Boundary terms in a cluster bound for the symmetric periodic Anderson model on the simple cubic lattice at n = 2

Spin-½ electrons move on an infinite three-dimensional lattice. Each site i also has a second orbital, labelled i′. The bond vectors, in the lattice basis, are (1,0,0), (0,1,0), (0,0,1). Each site has six bonds.

  H = −Σ_bonds t T_ij + Σ_sites [(U₂/2) q_i′² − v T_ii′],

with T_ij = Σ_σ (c†_iσ c_jσ + h.c.) and q_i = n_i − 1. Here t = 1, U₂ = 8 and v = 1. There are n = 2 electrons per site, and e is the ground-state energy per site.

Take the cluster 000 001 010, with sites numbered 1 to 3 in that order. Sites are named by position, so 100 is the site at (1,0,0). Which equalities between the means of equivalent operators raise its lower bound on e most, starting from equal weights?

Bounds are rounded outwards (lower ones down, upper ones up). Gaps and percentages come from the printed numbers.

Averaging a ground state over the lattice's symmetries keeps its energy and gives equivalent terms equal means. So if a cluster operator h has the same total coefficient, for each type of term, as one cell of H, then e = ⟨h⟩, which is at least the lowest level λ of h over all sectors of particle number and Sᶻ. Particle–hole symmetry makes a chemical potential unnecessary. A cluster's means refer to the lowest state of h, or to a mixture if there are several. The cluster has the bonds 12 13. Equal weights give
  h = −(1/3)(T_11′ + T_22′ + T_33′) − 1.5(T_12 + T_13) + (4/3)(q_1′² + q_2′² + q_3′²),
and e ≥ −4.5314. The largest sector has 400 states. Some of the means that should agree are (uncertified)
  q_1′² 0.011, q_2′² 0.071;
  T_11′ 0.209, T_22′ 0.705.

Upper bounds come from trial states. Uncorrelated sites, filled at random so as to minimize just the on-site terms, have energy about −0.8284. A Hartree–Fock state in a doubled cell (local spins up to 0.48 per orbital, hardly any net spin) gives e ≤ −2.2034. Separate rods holding 1/2 of the bonds, in matrix-product states of bond dimension 50, give e ≤ −1.6827. A gap is the distance from a lower bound to −2.2034, relative to the energy −0.8284 + 2.2034 = 1.3750 gained over the uncorrelated sites.

If operators F and G are equivalent in the lattice, a multiple of F − G may be added to h, and the best one forces ⟨F⟩ = ⟨G⟩. Below, operators are averaged over the permutations generated by (2 3). We write S_i for the spin at i, X_ij = Σ_σ (c†_iσ c_jσ + h.c.)(n_i,−σ − ½), Y_ij = Σ_σ (c†_iσ c_jσ + h.c.)(n_i,−σ − n_j,−σ)² and R_kij = c†_k↑ c†_k↓ (c_i↓ c_j↑ + c_j↓ c_i↑) + h.c. For the five types of operator whose means disagree most, among simple ones on up to three orbitals, imposing just the most violated relation gives
  T_22′ − T_11′, with mean 0.496: e ≥ −4.4428;
  Y_22′ − Y_11′, with mean 0.439: e ≥ −4.4164;
  q_1² T_22′ − q_2² T_11′, with mean 0.288: e ≥ −4.4642;
  S_1·S_1′ − S_2·S_2′, with mean 0.229: e ≥ −4.4026;
  R_212′ − R_11′2, with mean 0.170: e ≥ −4.4673.
Each step below makes such trials and keeps the best, reoptimizing all coefficients. An arrow is a translation, and ~ another symmetry.
step | F | G | their sites | ⟨F⟩, ⟨G⟩ before | both after | lower bound | its rise as a share of the starting gap
1 | S_1·S_1′ | S_2·S_2′ | 000 → 001 | −0.014, −0.243 | −0.041 | −4.4026 | 5.5%
2 | T_22′ | T_11′ | 001 → 000 | 0.407, 0.220 | 0.308 | −4.3882 | 0.6%
3 | X_1′2 | X_2′1 | 000 001 ~ 001 000 | 0.096, 0.049 | 0.084 | −4.3724 | 0.7%
4 | q_2² | q_1² | 001 → 000 | 0.598, 0.499 | 0.499 | −4.3724 | 0%
5 | Y_22′ | Y_11′ | 001 → 000 | 0.154, 0.149 | 0.151 | −4.3723 | 0.004%

At step 3 the largest mismatch, 0.108 between q_1² and q_2², would have gained almost nothing, against 0.0158 for the one kept. Steps 1, 3, 4 and 5 bring in operators that h did not contain. Rounded to three decimals, the final certificate adds to h
  0.157(S_1·S_1′ − S_2·S_2′) + 0.31(T_22′ − T_11′) + 0.69(X_1′2 − X_2′1) + 0.008(q_2² − q_1²) + 0.03(Y_22′ − Y_11′).
With 0, 1, 2, … electrons the lowest levels are about 4.00, 1.53, −0.88, −2.24, −3.60, −4.372, −4.372, −4.372, −3.60, −2.24, −0.88, 1.53, 4.00. The proved minimum gives e ≥ −4.3724. A separate certificate, not shown, has less rounded coefficients, and its own minimum over all particle numbers gives −4.3723.

Optimizing the weights of H's terms imposes 2 relations and gives −4.4111. Whole families (on any orbitals, primed or not), with P_ij = c†_i↑ c†_i↓ c_j↓ c_j↑ + h.c. and S_ij = ½ c†_i σ c_j + h.c. (σ being the Pauli matrices), add to that:
family | more relations | lower bound | share of that gap closed
+ X_ij | 2 | −4.3721 | 1.8%
+ S_i·S_j | 2 | −4.3845 | 1.2%
+ q_k² S_i·S_j | 6 | −4.3919 | 0.9%
+ q_k² T_ij | 4 | −4.3932 | 0.8%
+ P_ij | 2 | −4.4011 | 0.5%
+ q_i q_j | 2 | −4.4048 | 0.3%
+ Y_ij | 1 | −4.4087 | 0.1%
+ the families on up to two orbitals together | 12 | −4.3720 | 1.8%
+ the families on up to three orbitals together | 28 | −4.3720 | 1.8%
The single families' largest mismatches at the optimized weights are X_1′2 0.109 against X_2′1 0.000; S_1·S_1′ −0.030 against S_2·S_2′ −0.222; q_2² S_1·S_1′ −0.009 against q_1² S_2·S_2′ −0.111; q_1² T_22′ 0.173 against q_2² T_11′ 0.135; P_12′ 0.000 against P_1′2 −0.006; q_1 q_2′ 0.000 against q_1′ q_2 −0.006; Y_22′ 0.253 against Y_11′ 0.189.
The families q_i², S_k·S_ij, R_kij, q_i² q_j² and q_k T_ij, with nine relations in all, gain next to nothing alone and have no row. The last row took 1 s from a warm start, and the five chosen relations reach 99.8% of its gain over their starting point.

The gap 2.1686 of the best bound splits among the terms of H by the difference of their uncertified means:
term | coefficient per site | mean in the bound | in the best trial state | part of the gap
q_i′² | 4 | 0.017 | 0.042 | 0.100
T_ii′ | −1 | 0.275 | 0.444 | −0.169
T_ij | −3 | 1.389 | 0.643 | 2.238

Result: −4.3720 ≤ e ≤ −2.2034, a gap of 158%. The lower bound comes from adding the families on up to two orbitals together, by a separate certificate that is not shown.